Two-photon Rabi model with a Kerr term: which of two sectors lies lower

A doublet (σz = ±1, σ₊ = σ₋† = |↑⟩⟨↓|) couples to an untruncated oscillator a. In units of a's quantum,
H = a†a + 0.1σz + 0.25a†²a² + 0.4(a² + a†²)(σ₊ + σ₋).
E₁ is the lowest energy among the states that H connects to |0,↓⟩ (no quanta), and E₂ the same for |0,↑⟩. Enclose E₂ − E₁.

Bounds are rounded outwards (lower ones down, upper ones up), and pivots are rounded down. Gaps come from the printed numbers.

First sector. a²σ₊ annihilates |0,↓⟩, and a†²σ₊ and a†²σ₋ alternately generate |0,↓⟩, |2,↑⟩, |4,↓⟩, |6,↑⟩, |8,↓⟩, …. In this chain d(n) = ⟨n|H|n⟩ and β(n) = ⟨n−1|H|n⟩², counting sites from 0.
|4j,↓⟩: d(2j) = 4j − 0.1 + 0.25(4j)(4j−1) = 4j² + 3j − 0.1, β(2j) = 0.16(4j)(4j−1).
|4j+2,↑⟩: d(2j+1) = (4j+2) + 0.1 + 0.25(4j+2)(4j+1) = 4j² + 7j + 2.6, β(2j+1) = 0.16(4j+2)(4j+1).
Thus d = −0.1, 2.6, 6.9, 13.6, 21.9, 32.6, 44.9, 59.6, … and β = 0, 0.32, 1.92, 4.8, 8.96, 14.4, 21.12, 29.12, ….

Second sector. a²σ₋ annihilates |0,↑⟩, and a†²σ₋ and a†²σ₊ alternately generate |0,↑⟩, |2,↓⟩, |4,↑⟩, |6,↓⟩, |8,↑⟩, ….
|4j,↑⟩: d(2j) = 4j + 0.1 + 0.25(4j)(4j−1) = 4j² + 3j + 0.1, β(2j) = 0.16(4j)(4j−1).
|4j+2,↓⟩: d(2j+1) = (4j+2) − 0.1 + 0.25(4j+2)(4j+1) = 4j² + 7j + 2.4, β(2j+1) = 0.16(4j+2)(4j+1).
Thus d = 0.1, 2.4, 7.1, 13.4, 22.1, 32.4, 45.1, 59.4, … and β = 0, 0.32, 1.92, 4.8, 8.96, 14.4, 21.12, 29.12, ….

In the first sector, ψ = (50, −11, 2) has Σψ² = 2625 and Σdψ² = −250 + 314.6 + 27.6 = 92.2, and the links subtract 2(550√0.32 + 22√1.92) ≥ 683.2, so ⟨H⟩ ≤ (92.2 − 683.2)/2625 ≤ −0.225. For any weight q > 0, a link can lower the energy by at most qψ(n)² + (β/q)ψ(n−1)², by a completed square. So H ≥ diag R, with R(n) = d(n) − q(n) − β(n+1)/q(n+1) and q(0) = 0. In the second sector, q(2j) = 1.6(4j) and q(2j+1) = 1.6(4j+2) give
R(2j) = 4j² + 3j + 0.1 − 1.6(4j) − 0.1(4j+1) = 4j² − 3.8j,
R(2j+1) = 4j² + 7j + 2.4 − 1.6(4j+2) − 0.1(4j+3) = 4j² + 0.2j − 1.1.
Beyond site 3, R(n) ≥ R(4) = 8.4 ≥ x = −0.049, so there the pivots of H − x, eliminated inwards by p(n) = d(n) − x − β(n+1)/p(n+1), are at least q(n). From q(4) = 12.8, rounding down:
p(3): 13.449 − 8.96/12.8 → 12.749
p(2): 7.149 − 4.8/12.749 → 6.772
p(1): 2.449 − 1.92/6.772 → 2.165
p(0): 0.149 − 0.32/2.165 → 0.001
All are positive, so E₂ ≥ −0.049 > −0.225 ≥ E₁.

Conversely, for E₂, ψ = (20, −5, 1) has Σψ² = 426 and Σdψ² = 40 + 60 + 7.1 = 107.1, and the links subtract 2(100√0.32 + 5√1.92) ≥ 126.99, so ⟨H⟩ ≤ (107.1 − 126.99)/426 ≤ −0.046. For E₁, q(2j) = 1.6(4j) and q(2j+1) = 1.6(4j+2) give
R(2j) = 4j² + 3j − 0.1 − 1.6(4j) − 0.1(4j+1) = 4j² − 3.8j − 0.2,
R(2j+1) = 4j² + 7j + 2.6 − 1.6(4j+2) − 0.1(4j+3) = 4j² + 0.2j − 0.9.
Beyond site 3, R(n) ≥ R(4) = 8.2 ≥ x = −0.227, and from q(4) = 12.8:
p(3): 13.827 − 8.96/12.8 → 13.127
p(2): 7.127 − 4.8/13.127 → 6.761
p(1): 2.827 − 1.92/6.761 → 2.543
p(0): 0.127 − 0.32/2.543 → 0.001
Hence 0.176 ≤ E₂ − E₁ ≤ −0.046 + 0.227 = 0.181.

With more digits, and the two gaps' sum relative to the splitting of about 0.178:
last site kept | E₁ | E₂ | both gaps/splitting | decided | time
1 | [−0.227, −0.213] | [−0.049, −0.031] | 0.18 | yes | 7 ms
2 | [−0.22617, −0.22520] | [−0.0482, −0.0469] | 0.013 | yes | 8 ms
3 | [−0.225892, −0.225854] | [−0.047854, −0.047801] | 5.1e-4 | yes | 8 ms
4 | [−0.22587629, −0.22587538] | [−0.0478321, −0.0478307] | 1.3e-5 | yes | 7 ms
So 0.1780432 ≤ E₂ − E₁ ≤ 0.1780456 from the last row, against 0.2 without the coupling. The last row's upper states have ⟨a†a⟩ ≈ 0.102 and ⟨σz⟩ ≈ −0.906, against ⟨a†a⟩ ≈ 0.139 and ⟨σz⟩ ≈ 0.872 (uncertified).

With the couplings scaled by λ:
λ | E₂ − E₁
0.25 | [0.198, 0.199]
0.5 | [0.194, 0.195]
0.75 | [0.187, 0.188]
1 | [0.178, 0.179]
1.25 | [0.164, 0.165]
1.5 | [0.147, 0.148]
2 | [0.0997, 0.0998]